Grand potential of free fermions on the kagome lattice with two types of bond at T = 1

The infinite kagome lattice has sites A, B and C in each cell (r₁,r₂). With a bare letter meaning cell 0, the bonds of type 1 are the translates of A–B, A–B(−1,0), A–C and A–C(0,−1); those of type 2 are the translates of B–C and B–C(1,−1). Spinless fermions hop with the one-particle matrix h, whose elements are −2 on type 1 and −1 on type 2, at zero chemical potential. With Boltzmann's constant 1, bound W = −T ln 2 − Ω, where Ω is the grand potential per site.

Bounds are rounded outwards (lower ones down, upper ones up), and the gaps between them come from the printed numbers.

Over h's eigenvalues ε, Ω = ⟨ε⟩/2 − T⟨ln 2cosh(ε/2T)⟩. So W is the mean of g(x) = ln cosh((1/2)√x) over the spectrum of x = h². As a sum of T ln(1 + x/ν²) over Matsubara frequencies ν, g has derivatives of alternating sign. The absolute entries of h map the site weights (5, 4, 4) to (32, 28, 28), at most 7 times as much, so x ≤ 49.

Summing the squares in a row of hᵏ gives the diagonal of h²ᵏ.
At A, h²: 4×2² = 16; h⁴: 16² + 4×4² + 8×2² = 352; h⁶: 4×44² + 16² + 4×10² + 14×8² + 4×2² = 9312; h⁸: 352² + 4×140² + 4×102² + 4×78² + 2×48² + 6×32² + 4×26² + 4×24² + 4×16² + 4×8² + 4×4² + 4×2² = 285376.
At B and C, h²: 2×2² + 2×1² = 10; h⁴: 10² + 6×4² + 4×2² + 2×1² = 214; h⁶: 2×44² + 2×19² + 16² + 2×10² + 12×8² + 4×4² + 2×2² + 2×1² = 5892.

For k = 0, 1, …, the moments mₖ = ⟨xᵏ⟩ begin 1, 12, 260, 7032, 220548, 7641192, 282341480, 10873582704. The means of (49 − x)xᵏ begin 37, 328, 5708, 124020, 3165660, 92076928.

A Gauss, Radau or Lobatto rule replaces the spectrum by a few weighted nodes with the same moments up to order K, fixing none, one or both ends of x's range as nodes. The others are the roots of a polynomial that is orthogonal under the weight which vanishes at those ends. The rule integrates a Hermite interpolant of g, whose remainder has one sign, so rules with a node at 0 give lower bounds and the others upper bounds.
K = 1: Lobatto gives (37/49) g(0) + (12/49) g(49), so W ≥ 0.687.
   Gauss gives g(12), so W ≤ 1.070.
K = 2: Radau gives (29/65) g(0) + (36/65) g(65/3), so W ≥ 0.910.
   Radau gives 0.9219 g(328/37) + (116/1485) g(49) ≈ 0.7792 + 0.2193, so W ≤ 0.999.
K = 3: Lobatto gives 0.37045 g(0) + 0.59650 g(1427/82) + 0.033050 g(49) ≈ 0 + 0.8399 + 0.0928, so W ≥ 0.932.
   Gauss, from the roots of 29x² − 978x + 4196, gives 0.7057 g(5.045) + 0.2943 g(28.68) ≈ 0.3744 + 0.5854, so W ≤ 0.960.
K = 4: Radau, from the roots of 1049x² − 51141x + 493341, gives 0.3089 g(0) + 0.56326 g(13.245) + 0.12785 g(35.507) ≈ 0 + 0.6491 + 0.2926, so W ≥ 0.9417.
   Radau, from the roots of 25903x² − 679129x + 2024324, gives 0.583962 g(3.42932) + 0.396337 g(22.7888) + 0.019701 g(49) ≈ 0.221064 + 0.674624 + 0.055316, so W ≤ 0.9511.
K = 5: Lobatto, from the roots of 506081x² − 20651895x + 168039180, gives 0.2833 g(0) + 0.513261 g(11.2237) + 0.192167 g(29.5838) + 0.01131 g(49) ≈ 0 + 0.52169 + 0.39024 + 0.03176, so W ≥ 0.9436.
   Gauss, from the roots of 152389x³ − 8851224x² + 119621487x − 205739052, gives 0.4602 g(2.008) + 0.460168 g(17.3733) + 0.079616 g(38.702) ≈ 0.10697 + 0.64713 + 0.19262, so W ≤ 0.9468.

Gaps are relative to the last row's midpoint, W ≈ 0.945, and some odd K are skipped.
K | W ≥ | W ≤ | gap/W
6 | 0.9449 | 0.9461 | 0.13%
7 | 0.94521 | 0.94560 | 0.041%
8 | 0.94536 | 0.94551 | 0.016%
10 | 0.945409 | 0.945429 | 0.0021%
12 | 0.9454157 | 0.9454185 | 0.00030%
14 | 0.94541674 | 0.94541713 | 4.1×10⁻⁵%
These rules and 20 exact moments took 0.1 s. The high-temperature series begins 3/2 − 65/48 + 293/120 − 312443/53760 ≈ −3.224, with growing terms from the second on. At K = 8, knowing only x ≤ 98 gives W ≤ 0.94556, and having no ceiling W ≤ 0.94560, which multiply the gap by 1.3 and 1.6.

Now reverse the hopping's sign on the bond B–C and its translates.
At A, h²: 4×2² = 16; h⁴: 16² + 4×4² + 8×2² = 352; h⁶: 4×44² + 8×8² + 4×6² + 4×2² = 8416.
At B and C, h²: 2×2² + 2×1² = 10; h⁴: 10² + 6×4² + 4×2² + 2×1² = 214; h⁶: 2×44² + 2×19² + 4×8² + 2×6² + 4×4² + 2×2² + 2×1² = 4996.
The moments become 1, 12, 260, 6136, 152964, 3968232, …, first differing at m₃. With the same K for both models, it takes K = 4 to prove that this raises Ω, by W ≤ 0.9292 against the old bound, W ≥ 0.9417.